Barta and Temple with polynomials for a quadratic-plus-quartic potential in a disc

(a) A particle in the unit disc, with ψ = 0 on the boundary, has H = −∇² + V with V = 2r² + 2r⁴ (ħ²/2m = 1). E₀ is its lowest energy with angular momentum ℓ = 1. Enclose E₀.
(b) As in (a), with V = 2r² + 4r⁴.

Bounds are rounded outwards (lower ones down, upper ones up), the second level without V is rounded down, and energy variances are rounded up. Gaps and percentages come from the rounded numbers as printed.

(a) Writing ψ = re^(iθ)f(r) makes f a radial function in 4 dimensions, with ∇²f = f″ + 3f′/r and weight r³.

If f > 0 inside, Barta's inequality gives E₀ ≥ inf U, where U = Hf/f.

For f = (1 − r²)(1 − r²/2) = 1 − 3r²/2 + r⁴/2, Hf = 12 − 10r² − r⁴ − 2r⁶ + r⁸, and
  (2 − r²)(U − 12) = 16r² + 2r⁴ − 2r⁶ = 2r⁴(1 − r²) + 16r² ≥ 0
so E₀ ≥ 12.

For f = (1 − r²)(1 − 11r²/12 + r⁴/3) = 1 − 23r²/12 + 5r⁴/4 − r⁶/3, Hf = 46/3 − 28r² + 85r⁴/6 − 4r⁶/3 + 11r⁸/6 − 2r¹⁰/3, and
  (1 − r)(1 + r)(12 − 11r² + 4r⁴)(U − 46/3) = 50r²/3 − 60r⁴ + 136r⁶/3 + 22r⁸ − 8r¹⁰ = r²(r² − 1/2)²[r²(14 − 8r²) + 2039/36] + (169/36)r²(r² − 19/26)² ≥ 0
so E₀ ≥ 46/3 > 15.33333.

Without V the second level of this sector is j² > 49, with j the second zero of the Bessel function of order 1. As
  V = 2r² + 2r⁴ ≥ 0
H's second level is E₁ ≥ 49 = ρ. If E₁ ≥ ρ, then (H − E₀)(H − ρ) ≥ 0, so a state of mean energy η < ρ and variance σ² gives Temple's bounds η − σ²/(ρ − η) ≤ E₀ ≤ η.

For f = 1 − 9r²/5 + r⁴ − r⁶/5, (H − 16)f = −8/5 + 34r²/5 − 8r⁴ + 8r⁶/5 + 8r⁸/5 − 2r¹⁰/5. Averaging over the normalized measure, ⟨rⁿ⟩ = 4/(n + 4). Then
  ‖f‖² = ⟨1 − 18r²/5 + 131r⁴/25 − 4r⁶ + 43r⁸/25 − 2r¹⁰/5 + r¹²/25⟩ = 1 − 12/5 + 131/50 − 8/5 + 43/75 − 4/35 + 1/100 = 187/2100
  (f, (H − 16)f) = ⟨−8/5 + 242r²/25 − 546r⁴/25 + 578r⁶/25 − 266r⁸/25 − 2r¹⁰/25 + 2r¹² − 18r¹⁴/25 + 2r¹⁶/25⟩ = −8/5 + 484/75 − 273/25 + 1156/125 − 266/75 − 4/175 + 1/2 − 4/25 + 2/125 = −169/5250
  ‖(H − 16)f‖² = ⟨64/25 − 544r²/25 + 1796r⁴/25 − 2848r⁶/25 + 2016r⁸/25 − 64r¹⁰/25 − 712r¹²/25 + 288r¹⁴/25 + 32r¹⁶/25 − 32r¹⁸/25 + 4r²⁰/25⟩ = 64/25 − 1088/75 + 898/25 − 5696/125 + 672/25 − 128/175 − 178/25 + 64/25 + 32/125 − 64/275 + 2/75 = 422/9625
so η = 16 + (−169/5250)/(187/2100) = 14622/935 and σ² = (422/9625)/(187/2100) − (338/935)² < 0.362. Thus E₀ ≥ 14622/935 − 0.362/(49 − 14622/935) > 15.62765.

So 15.62765 ≤ E₀ ≤ 15.63851, a gap of 0.074% of the kinetic energy (14.7). Numerically (uncertified) E₀ ≈ 15.628140. On the same scale the lower bounds 12.00000, 15.33333 and 15.62765 miss it by 25%, 2.0% and 0.0033%, and the upper by 0.071%.

(b) For f = (1 − r²)(1 − r²/2) = 1 − 3r²/2 + r⁴/2, Hf = 12 − 10r² + r⁴ − 5r⁶ + 2r⁸, and
  (2 − r²)(U − 12) = 16r² + 6r⁴ − 4r⁶ = r⁴(6 − 4r²) + 16r² ≥ 0
so E₀ ≥ 12.

For f = (1 − r²)(1 − 24r²/25 + 7r⁴/20) = 1 − 49r²/25 + 131r⁴/100 − 7r⁶/20, Hf = 392/25 − 736r²/25 + 422r⁴/25 − 261r⁶/50 + 227r⁸/50 − 7r¹⁰/5, and
  (1 − r)(1 + r)(100 − 96r² + 35r⁴)(U − 78/5) = 8 + 568r²/5 − 1778r⁴/5 + 24r⁶ + 454r⁸ − 140r¹⁰ = r²(r² − 3/5)²[r²(286 − 140r²) + 2088/5] + (1064/25)(r² − 41/95)² + 864/11875 ≥ 0
so E₀ ≥ 78/5 = 15.6.

As
  V = 2r² + 4r⁴ ≥ 0
H's second level is E₁ ≥ 49 = ρ.

For f = 1 − 15r²/8 + 9r⁴/8 − r⁶/4, (H − 16)f = −1 + 5r² − 23r⁴/4 − 5r⁶/4 + 4r⁸ − r¹⁰. Averaging over the normalized measure, ⟨rⁿ⟩ = 4/(n + 4). Then
  ‖f‖² = ⟨1 − 15r²/4 + 369r⁴/64 − 151r⁶/32 + 141r⁸/64 − 9r¹⁰/16 + r¹²/16⟩ = 1 − 5/2 + 369/128 − 151/80 + 47/64 − 9/56 + 1/64 = 379/4480
  (f, (H − 16)f) = ⟨−1 + 55r²/8 − 65r⁴/4 + 493r⁶/32 − 11r⁸/8 − 271r¹⁰/32 + 107r¹²/16 − 17r¹⁴/8 + r¹⁶/4⟩ = −1 + 55/12 − 65/8 + 493/80 − 11/24 − 271/112 + 107/64 − 17/36 + 1/20 = −151/20160
  ‖(H − 16)f‖² = ⟨1 − 10r² + 73r⁴/2 − 55r⁶ + 201r⁸/16 + 451r¹⁰/8 − 871r¹²/16 + 3r¹⁴/2 + 37r¹⁶/2 − 8r¹⁸ + r²⁰⟩ = 1 − 20/3 + 73/4 − 22 + 67/16 + 451/28 − 871/64 + 1/3 + 37/10 − 16/11 + 1/6 = 1039/73920
so η = 16 + (−151/20160)/(379/4480) = 54274/3411 and σ² = (1039/73920)/(379/4480) − (302/3411)² < 0.159. Thus E₀ ≥ 54274/3411 − 0.159/(49 − 54274/3411) > 15.9066.

So 15.9066 ≤ E₀ ≤ 15.9115, a gap of 0.033% of the kinetic energy (14.7). Numerically (uncertified) E₀ ≈ 15.90736. On the same scale the lower bounds 12.0000, 15.6000 and 15.9066 miss it by 27%, 2.1% and 0.0052%, and the upper by 0.028%.